Nine pairs in 14 levels of a rectangular box, with repulsive pairing

A grain has 14 twofold levels at ε₁, …, ε₁₄ = 0, 1, 1.5, 2.2, 5.1, 6.8, 8, 9.1, 9.5, 9.9, 11.6, 12, 12.3, 13. With b_i† creating a pair in level i and n_i = b_i†b_i = 0 or 1, H = Σ 2ε_i n_i − Σ G_ij b_i†b_j, where G_ij = −3 for all i and j. Bound the lowest energy E of 18 electrons that are all paired (2,002 states).

After allowing for any numerical error, bounds are rounded outwards (lower ones down, upper ones up). Gaps come from the printed numbers.

The best single filling of nine levels gives E ≤ 86.4 + 27 = 113.4. Second-order perturbation theory lowers that by 3²/0.8 + 3²/1.6 + 3²/3.8 + 3²/4.2 + … (45 terms) ≈ 53.232, to 60.168, which the bounds below show to be under E. ⟨H⟩ is linear in the positive matrix P_ij = ⟨b_i†b_j⟩ of trace 9, and a single pair's energies are ≥ 0.45, 2.37, 3.65, 6.18, 11.07, …, so E ≥ 9·0.45 = 4.05. Yang's cap of 9·6/14 = 27/7 on P's eigenvalues gives E ≥ (27/7)·0.45 + (27/7)·2.37 + (9/7)·3.65 ≥ 15.57.

Projected BCS gives E ≤ 104.685 and diagonalization gives E ≤ 103.489, a gain of 9.911 on the single filling, and gaps are shares of that. Minimizing ⟨H⟩ under more and more conditions that every state obeys (⪰ 0 marks a Gram matrix) gives lower bounds:
(1) P ⪰ 0, ⟨n_i⟩ ≤ 1 and Σ⟨n_i⟩ = 9 (105 moments, 30 ms): E ≥ 86.399, gap 172%. This optimum has |P(8,9)| = 0.18, above √((1 − ⟨n₈⟩)(1 − ⟨n₉⟩)) = √((1 − 1.00)(1 − 1.00)), which (2) forbids.
(2) Holes, ⟨b_i b_j†⟩ ⪰ 0 (105 moments, 30 ms): E ≥ 103.316, gap 1.7%.
(3) Positive density matrices for all 91 sets of two levels (196 moments, 0.2 s): E ≥ 103.316, no gain to these digits.
(4) ⟨n_i n_j⟩ ⪰ 0 and Σ_j ⟨n_i n_j⟩ = 9⟨n_i⟩ (196 moments, 0.2 s): E ≥ 103.318, gap 1.7%. This optimum violates (5), with the eigenvalue −0.049 at k = 9.
(5) The 28 matrices ⟨m b_i†b_j + (1 − m) b_j b_i†⟩ ⪰ 0, with m = n_k or 1 − n_k and i, j ≠ k (196 moments, 0.4 s): E ≥ 103.332, gap 1.6%.
(6) Both halves of (5) separately, with Σ_(k≠i,j) ⟨n_k b_i†b_j⟩ = 8 P_ij for i ≠ j (1,288 moments, 2 s): E ≥ 103.411, gap 0.79%.
At (5), dropping (2) gives 102.862, (3) gives 103.316 and (4) gives 103.322.

Some of the moments at some of these optima (uncertified), beside the trial states':
optimum | (1) | (2) | (4) | (6) | projected BCS | diagonalization
⟨n₁⟩ | 1.00 | 0.99 | 0.99 | 0.99 | 0.99 | 0.99
⟨n₆⟩ | 1.00 | 0.96 | 0.96 | 0.96 | 0.97 | 0.96
⟨n₇⟩ | 1.00 | 0.94 | 0.94 | 0.94 | 0.97 | 0.95
⟨n₈⟩ | 1.00 | 0.91 | 0.91 | 0.91 | 0.96 | 0.91
⟨n₉⟩ | 1.00 | 0.84 | 0.84 | 0.84 | 0.95 | 0.82
⟨n₁₀⟩ | 0.00 | 0.18 | 0.18 | 0.18 | 0.05 | 0.20
⟨n₁₁⟩ | 0.00 | 0.07 | 0.07 | 0.07 | 0.04 | 0.07
⟨n₁₂⟩ | 0.00 | 0.06 | 0.06 | 0.06 | 0.04 | 0.06
⟨n₁₃⟩ | 0.00 | 0.06 | 0.06 | 0.06 | 0.04 | 0.06
⟨n₁₄⟩ | 0.00 | 0.05 | 0.05 | 0.05 | 0.04 | 0.05
P(9,1) | −0.11 | 0.03 | 0.03 | 0.02 | 0.02 | 0.02
P(9,8) | −0.18 | 0.11 | 0.11 | 0.10 | 0.05 | 0.09
P(9,10) | 0.00 | −0.33 | −0.34 | −0.33 | −0.11 | −0.34
P(9,11) | 0.00 | −0.13 | −0.12 | −0.14 | −0.10 | −0.10
P(9,14) | 0.00 | −0.09 | −0.09 | −0.07 | −0.09 | −0.08
P's top eigenvalue | 1.19 | 1.56 | 1.55 | 1.52 | 1.34 | 1.48

In all, E is 103.411 to 103.489, with the lower bound from step (6), whose own certificate isn't printed. Other sectors are bounded by separate runs of step (6) and of the trial states. A single electron added to level 10 blocks it and brings ε = 9.9, for an energy of 115.373 to 115.419, while 9 pairs have 103.411 to 103.489 and 10 have 127.646 to 127.693. The first minus the mean of the other two, an odd–even difference, is −0.218 to −0.109, so this odd state lies below the paired states' mean.